Young-diagram inequalities for the SU(5) triangular tube

For each n ∈ ℤ, the sites aₙ, bₙ and cₙ have five states (colours), P swaps two sites, and

H = Σₙ [P(aₙ, aₙ₊₁) + P(bₙ, bₙ₊₁) + P(cₙ, cₙ₊₁) + 2 [P(aₙ, bₙ) + P(bₙ, cₙ) + P(aₙ, cₙ)]].

Bound the ground-state energy per cell, e, in exact rationals.

Bounds are rounded outwards (lower ones down, upper ones up), but values after ≈ are rounded to the nearest. The gap and percentages come from the printed bounds.

Averaged over n, let x = ⟨P(aₙ, aₙ₊₁) + P(bₙ, bₙ₊₁) + P(cₙ, cₙ₊₁)⟩/3 and y = ⟨P(aₙ, bₙ) + P(aₙ, cₙ) + P(bₙ, cₙ)⟩/3, so that e = 3x + 6y. A block here is two groups of sites, with one coupling inside each and one between them. The sum P(A) of all swaps in a group equals Σ(column − row) over the boxes of its Young diagram, which has at most five rows and is written by row lengths. The swaps across are P(A; B) = P(A ∪ B) − P(A) − P(B), and α⊗β → γ gives the diagrams of A, B and A ∪ B. A block's lowest level, averaged over its images under the lattice's symmetries, is a linear inequality on the means, and a linear program combines these.

Single bonds give x ≥ −1 and y ≥ −1, so e ≥ −3 − 6 = −9. Such blocks of three, four, five or six gain nothing in x and y alone.

Bring in the uncoupled p = ⟨P(aₙ, bₙ₊₁) + P(aₙ, cₙ₊₁) + P(bₙ, aₙ₊₁) + P(bₙ, cₙ₊₁) + P(cₙ, aₙ₊₁) + P(cₙ, bₙ₊₁)⟩/6, which must cancel in the end:
- 3P(b₁, c₁, a₂; a₁) − P(b₁, c₁, a₂) is least for [111]⊗[1] → [1111], at 3(−6 + 3) − (−3) = −6, tied with [21]⊗[1] → [211] and [3]⊗[1] → [31], so 3x + 5y − 2p ≥ −6.
- P(b₁, c₁, a₂, c₂; a₁, b₂) − P(a₁, b₂) is least for [1111]⊗[2] → [21111], at (−9 + 6 − 1) − 1 = −5, tied with [211]⊗[11] → [21111], [211]⊗[2] → [2211] and [22]⊗[2] → [222], so 2x + 4y + p ≥ −5.
Then e = (3/7)(3x + 5y − 2p) + (6/7)(2x + 4y + p) + (3/7)y ≥ −18/7 − 30/7 − 3/7 = −51/7 ≈ −7.2857. An optimal point is x = −3/7, y = −1, p = −1/7.

All two-group blocks of up to six among seven consecutive sites (ordered a₁, b₁, c₁, a₂, …), with 5 unknowns, stay at −51/7. The uncoupled p was picked with hindsight, by trying subsets of the means in this program's certificate.

From above, take products of antisymmetrized blocks. A swap is −1 inside one, and between blocks its mean is the chance of equal colours. Periods of 1, 2, 3 and 4 cells were searched.
- Single sites, repeated every two cells: give colour 1 to a₁, b₂, colour 2 to b₁, a₂, colour 3 to c₁ and colour 4 to c₂. Then x = 0 and y = 0, so e ≤ 0.
- Pairs, repeated every four cells: antisymmetrize b₁c₁ in colours {1, 2}, a₂a₃ in colours {1, 2}, b₂c₂ in colours {3, 4}, b₃c₃ in colours {3, 5}, a₄a₅ in colours {3, 5} and b₄c₄ in colours {1, 4}. Then x = (6×0 − 2×1 + 4×1/4)/12 = −1/12 and y = (8×0 − 4×1)/12 = −1/3, so e ≤ −9/4 = −2.25.
- Up to five sites, repeated every two cells: antisymmetrize a₁b₁c₁ in colours {1, 2, 3} and a₂b₂c₂ in colours {1, 4, 5}. Then x = 1/9 and y = −1, so e ≤ −17/3 ≈ −5.6667.

Numerically, weighted clusters of 7 sites certify e ≥ −6.976 (0.1 s for the best cluster tried), and a matrix-product state of bond dimension 32 certifies e ≤ −6.287 (46 s). The gap between the rational bounds −51/7 and −17/3 is 1.62, about 20% of the best upper bound's depth below the infinite-temperature energy of 1.8.

The matrix-product state has x = −0.121, y = −0.987 and p = −0.049 (uncertified).